Casimir inequalities for a spin-½ Heisenberg strip with three sites, two triangles and two squares per cell

Each cell n ∈ ℤ has spins aₙ, bₙ and cₙ of length ½ (ħ = 1), and

H = Σₙ [4 (aₙ·bₙ + bₙ·bₙ₊₁ + cₙ·cₙ₊₁) + 3 (aₙ·cₙ + cₙ·aₙ₊₂ + aₙ·bₙ₊₁ + bₙ·aₙ₊₁)].

Bound the ground-state energy per cell, e, in exact rationals by adding angular momenta.

Bounds and percentage ranges are rounded outwards (lower ends down, upper ends up), but a fraction's decimal after ≈ is rounded to the nearest. The gap and percentages come from the printed bounds.

Averaged over n, let x = ⟨aₙ·bₙ⟩, y = ⟨aₙ·cₙ + cₙ·aₙ₊₂⟩/2, z = ⟨aₙ·bₙ₊₁ + bₙ·aₙ₊₁⟩/2, u = ⟨bₙ·bₙ₊₁⟩ and v = ⟨cₙ·cₙ₊₁⟩, so that e = 4x + 6y + 6z + 4u + 4v. A block here is two groups of spins, with one coupling inside each and one between them. The pairs in a group of total length A add up to [A(A + 1) − Σs(s + 1)]/2, and groups of lengths A ≥ B have a scalar product in [−B(A + 1), AB]. A block's lowest level, averaged over its images under the lattice's symmetries, is a linear inequality on the means, and a linear program combines these.

Single bonds give x ≥ −3/4, y ≥ −3/4, z ≥ −3/4, u ≥ −3/4 and v ≥ −3/4, so e ≥ −3 − 9/2 − 9/2 − 3 − 3 = −18.

Blocks of three spins:
- (b₁ + a₂ + b₂)² ≥ 3/4 (spin ½ or more) puts its three pairs' sum at or above (3/4 − 3×3/4)/2, so x + z + u ≥ −3/4 (the last optimum had −9/4).
- c₁·(a₁ + a₃) ≥ −½×(1 + 1), so y ≥ −1/2 (was −3/4).
- b₂·(a₁ + a₃) ≥ −½×(1 + 1), so z ≥ −1/2 (was −3/4).
- c₂·(c₁ + c₃) ≥ −½×(1 + 1), so v ≥ −1/2 (was −3/4).
Then e = 4(x + z + u) + 6y + 2z + 4v ≥ −3 − 3 − 1 − 2 = −9. An optimal point is x = −1/2, y = −1/2, z = −1/2, u = 1/4, v = −1/2.

Blocks of four spins:
- a₃·(c₁ + b₂ + c₃) ≥ −½×(3/2 + 1), so 2y + z ≥ −5/4 (was −3/2).
- c₂·(c₁ + a₂ + c₃) ≥ −½×(3/2 + 1), so y + 2v ≥ −5/4 (was −3/2).
Then e = 4(x + z + u) + 2(2y + z) + 2(y + 2v) ≥ −3 − 5/2 − 5/2 = −8. An optimal point is x = −5/12, y = −5/12, z = −5/12, u = 1/12, v = −5/12.

Blocks of five spins:
- a₃·(c₁ + b₂ + c₃ + b₄) ≥ −½×(2 + 1), so y + z ≥ −3/4 (was −5/6).
- c₂·(c₁ + a₂ + c₃ + a₄) ≥ −½×(2 + 1), so y + v ≥ −3/4 (was −5/6).
Then e = 4(x + z + u) + 2(y + z) + 4(y + v) ≥ −3 − 3/2 − 3 = −15/2 = −7.5. An optimal point is x = 0, y = −1/2, z = −1/4, u = −1/2, v = −1/4. Such blocks of six gain nothing in x, y, z, u and v alone.

Bring in the uncoupled p = ⟨aₙ·aₙ₊₁⟩, q = ⟨aₙ·bₙ₊₂ + bₙ·aₙ₊₂⟩/2, r = ⟨aₙ·aₙ₊₂⟩ and t = ⟨bₙ·bₙ₊₂⟩, which must cancel in the end:
- a₃·(c₁ + b₂ + b₃ + c₃) ≥ −½×(2 + 1), so x + 2y + z ≥ −3/2.
- a₃·(c₁ + b₂ + b₃ + c₃ + b₄) ≥ −½×(5/2 + 1), so x + 2y + 2z ≥ −7/4.
- With a₁ + b₁ + a₂ + a₃ + b₃ of length ½, 3/2 or 5/2, 3 b₂·(a₁ + b₁ + a₂ + a₃ + b₃) + a₁·b₁ + a₁·a₂ + a₁·a₃ + a₁·b₃ + b₁·a₂ + b₁·a₃ + b₁·b₃ + a₂·a₃ + a₂·b₃ + a₃·b₃ is at least −9/4 − 3/2 = −15/4, −15/4 + 0 = −15/4 or −21/4 + 5/2 = −11/4, so 5x + 8z + 6u + 2p + 2q + r + t ≥ −15/4.
- With b₁ + b₂ of length 0 or 1, 2 (b₁ + b₂)·(a₁ + a₂ + a₃) + 5 b₁·b₂ is at least 0 − 15/4 = −15/4 or −5 + 5/4 = −15/4, so 4x + 6z + 5u + 2q ≥ −15/4.
- With a₁ + b₁ + a₂ of length ½ or 3/2, −3 a₃·(a₁ + b₁ + a₂) + a₁·b₁ + a₁·a₂ + b₁·a₂ is at least −3/4 − 3/4 = −3/2 or −9/4 + 3/4 = −3/2, so x + z − 2p − 3q − 3r ≥ −3/2.
- (a₁ + c₁ + a₃)² ≥ 3/4 (spin ½ or more) puts its three pairs' sum at or above (3/4 − 3×3/4)/2, so 2y + r ≥ −3/4.
- With a₁ + a₃ of length 0 or 1, −2 a₂·(a₁ + a₃) + a₁·a₃ is at least 0 − 3/4 = −3/4 or −1 + 1/4 = −3/4, so −4p + r ≥ −3/4.
- b₁·b₃ ≤ ½×½, so t ≤ 1/4.
Then e = (10/61)(x + 2y + z) + (4/61)(x + 2y + 2z) + (34/61)(5x + 8z + 6u + 2p + 2q + r + t) + (8/61)(4x + 6z + 5u + 2q) + (28/61)(x + z − 2p − 3q − 3r) + 4(y + v) + (47/61)(2y + r) + (3/61)(−4p + r) − (34/61)t ≥ −15/61 − 7/61 − 255/122 − 30/61 − 42/61 − 3 − 141/244 − 9/244 − 17/122 = −901/122 ≈ −7.3852. An optimal point is x = −65/244, y = −30/61, z = −1/4, u = −51/244, v = −63/244, p = 15/61, q = −17/244, r = 57/244, t = 1/4.

All two-group blocks of up to six among nine consecutive spins (ordered a₁, b₁, c₁, a₂, …), with 18 unknowns, give e ≥ −269/40 = −6.725 from 11 inequalities, a separate certificate that is not printed. The uncoupled p, q, r and t were picked with hindsight, by trying subsets of the means in this program's certificate.

From above, take products of blocks in which two groups at full length are coupled to their least total spin. The projection theorem gives the moments, and a bond between blocks has their product. Periods of 1, 2 and 3 cells were searched.
- Single spins, repeated every two cells: point a₁, b₁, c₂ up and c₁, a₂, b₂ down. Then x = 1/4, y = −1/4, z = −1/4, u = −1/4 and v = −1/4, so e ≤ −4.
- Pairs, repeated every two cells: couple a₁ with b₁ to a singlet, so that ⟨a₁·b₁⟩ = −3/4; likewise c₁ with c₂; likewise a₂ with b₂. Then x = −3/4, y = 0, z = 0, u = 0 and v = (−3/4 + 0)/2 = −3/8, so e ≤ −9/2 = −4.5.
- Up to four spins: nothing lower was found.

Numerically, weighted clusters of 13 spins certify e ≥ −6.332 (2 s for the best cluster tried), and a matrix-product state of bond dimension 32 certifies e ≤ −5.967 (2 s). The gap between the rational bounds −269/40 (from all two-group blocks) and −9/2 is 2.225, about 37% of |e| ≈ 5.967. By the numerical bounds, the rational lower bound's own error is 17 to 35% of that gap.

The matrix-product state has x = 0.176, y = −0.329, z = −0.335, u = −0.333, v = −0.339, p = −0.126, q = 0.156, r = 0.188 and t = 0.187 (uncertified). Its excess over −901/122, which includes its own error, is the sum of each inequality's slack times its multiplier:

inequality | slack | multiplier | product
x + 2y + z ≥ −3/2 | 0.683 | 10/61 | 0.112
x + 2y + 2z ≥ −7/4 | 0.598 | 4/61 | 0.039
5x + 8z + 6u + 2p + 2q + r + t ≥ −15/4 | 0.387 | 34/61 | 0.216
4x + 6z + 5u + 2q ≥ −15/4 | 1.091 | 8/61 | 0.143
x + z − 2p − 3q − 3r ≥ −3/2 | 0.561 | 28/61 | 0.258
y + v ≥ −3/4 | 0.082 | 4 | 0.328
2y + r ≥ −3/4 | 0.280 | 47/61 | 0.216
−4p + r ≥ −3/4 | 1.442 | 3/61 | 0.071
t ≤ 1/4 | 0.063 | 34/61 | 0.035

These products, from the rounded means, add up to 1.418.

With coupling J on the x, u and v bonds, e = Jx + 6y + 6z + Ju + Jv. Keep to coupled pairs. Other blocks then matter too:
- b₂·(b₁ + a₂) ≥ −½×(1 + 1), so x + u ≥ −1.

J | optimal x, y, z, u, v | e ≥
0 to 6 | −1/4, −1/4, −1/2, 0, −1/2 | −9/2 − (3/4)J
6 to 12 | −3/4, −1/4, 1/4, −1/4, −1/2 | −(3/2)J